Seven quantum particles joined as a network of 10 bonds: bounds from springs

Seven distinguishable particles of mass 1 move in the three-dimensional continuum at zero total momentum. They are bonded along 12, 15, 23, 35, 36, 37, 45, 46, 47, 56, and H = Σpᵢ²/2mᵢ + Σ_bonds v(r), with ħ = 1. Bound the ground-state energy E for v = −1/r and v = r.

Bounds are rounded outwards (lower ones down, upper ones up), and the constants in their formulas in the safe direction. Percentages come from the printed numbers.

If the kinetic energy is at least Σap², with each p conjugate to its bond, then E is at least the sum of the lowest levels e(a) of ap² + v. The naive split divides each particle's 1/2m equally among its bonds. Any springs kr²/2 on the bonds give a split that wastes nothing: if their ground state has ⟨r²⟩ = (3/2)D on a bond, then a = kD²/2 and p = Σₗ⟨rₗ·r⟩pₗ/⟨r²⟩ (optimized Hall–Post). In the tables D, a and e are rounded down in turn, and sums count each bond of a row. For k = 1 the normal modes' z = ω² solve z⁶ − 20z⁵ + 159z⁴ − 640z³ + 1367z² − 1456z + 595 = 0, and are 1.07, 2.10, 2.64, 3.68, 4.67, 5.84, so Σω = ΣD ≈ 10.60.
bonds | naive a | D | a
12 | 1/4 + 1/4 = 1/2 | 1.189169 | 0.707061
15 | 1/4 + 1/8 = 3/8 | 1.131051 | 0.639638
23 | 1/4 + 1/8 = 3/8 | 1.130429 | 0.638934
35 | 1/8 + 1/8 = 1/4 | 0.937697 | 0.439637
36 | 1/8 + 1/6 = 7/24 | 0.992673 | 0.492699
37 | 1/8 + 1/4 = 3/8 | 1.102322 | 0.607556
45 | 1/6 + 1/8 = 7/24 | 0.997066 | 0.497070
46 | 1/6 + 1/6 = 1/3 | 1.028328 | 0.528729
47 | 1/6 + 1/4 = 5/12 | 1.127947 | 0.636132
56 | 1/8 + 1/6 = 7/24 | 0.967338 | 0.467871

For v = −1/r, scaling gives e(a) = −0.25/a. The best springs obey k ∝ 1/D^(3/2), solved by iteration (0.07 s) and rounded.
bond | naive e | e at k = 1 | tuned k | D | a | e
12 | −0.5000 | −0.3536 | 0.45 | 1.7018 | 0.6516 | −0.3837
15 | −0.6667 | −0.3909 | 0.55 | 1.4939 | 0.6137 | −0.4074
23 | −0.6667 | −0.3913 | 0.54 | 1.5102 | 0.6157 | −0.4061
35 | −1.0000 | −0.5687 | 0.99 | 1.0068 | 0.5017 | −0.4984
36 | −0.8572 | −0.5075 | 0.92 | 1.0563 | 0.5132 | −0.4872
37 | −0.6667 | −0.4115 | 0.64 | 1.3431 | 0.5772 | −0.4332
45 | −0.8572 | −0.5030 | 0.9 | 1.0747 | 0.5197 | −0.4811
46 | −0.7500 | −0.4729 | 0.86 | 1.1078 | 0.5277 | −0.4738
47 | −0.6000 | −0.3931 | 0.62 | 1.3804 | 0.5907 | −0.4233
56 | −0.8572 | −0.5344 | 1 | 1.0006 | 0.5006 | −0.4995
Summing over bonds gives E ≥ −7.4217 (naive), −4.5269 (k = 1) and −4.4937 (tuned k). Parabolas α + 0.0873 kr²/2 that touch v lie above it, so envelope theory gives Σα + (3/2)Σω ≤ −5.9888 + 13.5116 × √0.0873, and E ≤ −1.9965. A Gaussian with variances sD has ⟨H⟩ ≤ 3.3779/s − 7.1780/√s, so E ≤ −3.8132 at s = 0.886. Write it as exp(−ρ²/4s). Any function of this hyperradius ρ sees at most −0.75065∇² − 29.163/ρ in 18 dimensions, the operator that reproduces those terms, so E ≤ −3.9203.
Thus −4.4937 ≤ E ≤ −3.9203. Relative to the best upper bound, the three splits fall short by 89%, 15% and 15%, and the envelope misses by 49%. Tuning the springs closes 5% of the gap left at k = 1.

For v = r, scaling gives e(a) ≥ 2.3381 a^(1/3). The best springs obey k ∝ 1/√D, solved by iteration (0.05 s) and rounded.
bond | naive e | e at k = 1 | tuned k | D | a | e
12 | 1.855 | 2.08296 | 0.87 | 1.267241 | 0.698566 | 2.07458
15 | 1.686 | 2.01453 | 0.9 | 1.188167 | 0.635283 | 2.00995
23 | 1.686 | 2.01379 | 0.89 | 1.193082 | 0.633432 | 2.00799
35 | 1.472 | 1.77784 | 1 | 0.953544 | 0.454623 | 1.79782
36 | 1.550 | 1.84667 | 0.97 | 1.010987 | 0.495715 | 1.85043
37 | 1.686 | 1.98027 | 0.91 | 1.150447 | 0.602205 | 1.97444
45 | 1.550 | 1.85211 | 0.97 | 1.017534 | 0.502157 | 1.85841
46 | 1.621 | 1.89063 | 0.95 | 1.052398 | 0.526082 | 1.88747
47 | 1.746 | 2.01084 | 0.9 | 1.180239 | 0.626833 | 2.00099
56 | 1.550 | 1.81511 | 0.99 | 0.979127 | 0.474551 | 1.82371
Summing over bonds gives E ≥ 16.402 (naive), 19.28475 (k = 1) and 19.28579 (tuned k). Parabolas α + 0.787 kr²/2 that touch v lie above it, so envelope theory gives Σα + (3/2)Σω ≤ 6.810 + 15.350 × √0.787, and E ≤ 20.428. A Gaussian with variances sD has ⟨H⟩ ≤ 3.8375/s + 16.713 √s, so E ≤ 19.342 at s = 0.595. Functions of its hyperradius see at most −0.85278∇² + 3.9944 ρ in 18 dimensions, so E ≤ 19.330.
Thus 19.28579 ≤ E ≤ 19.330. Relative to the best upper bound, the three splits fall short by 15%, 0.23% and 0.23%, and the envelope misses by 5.7%. Tuning the springs closes 2% of the gap left at k = 1.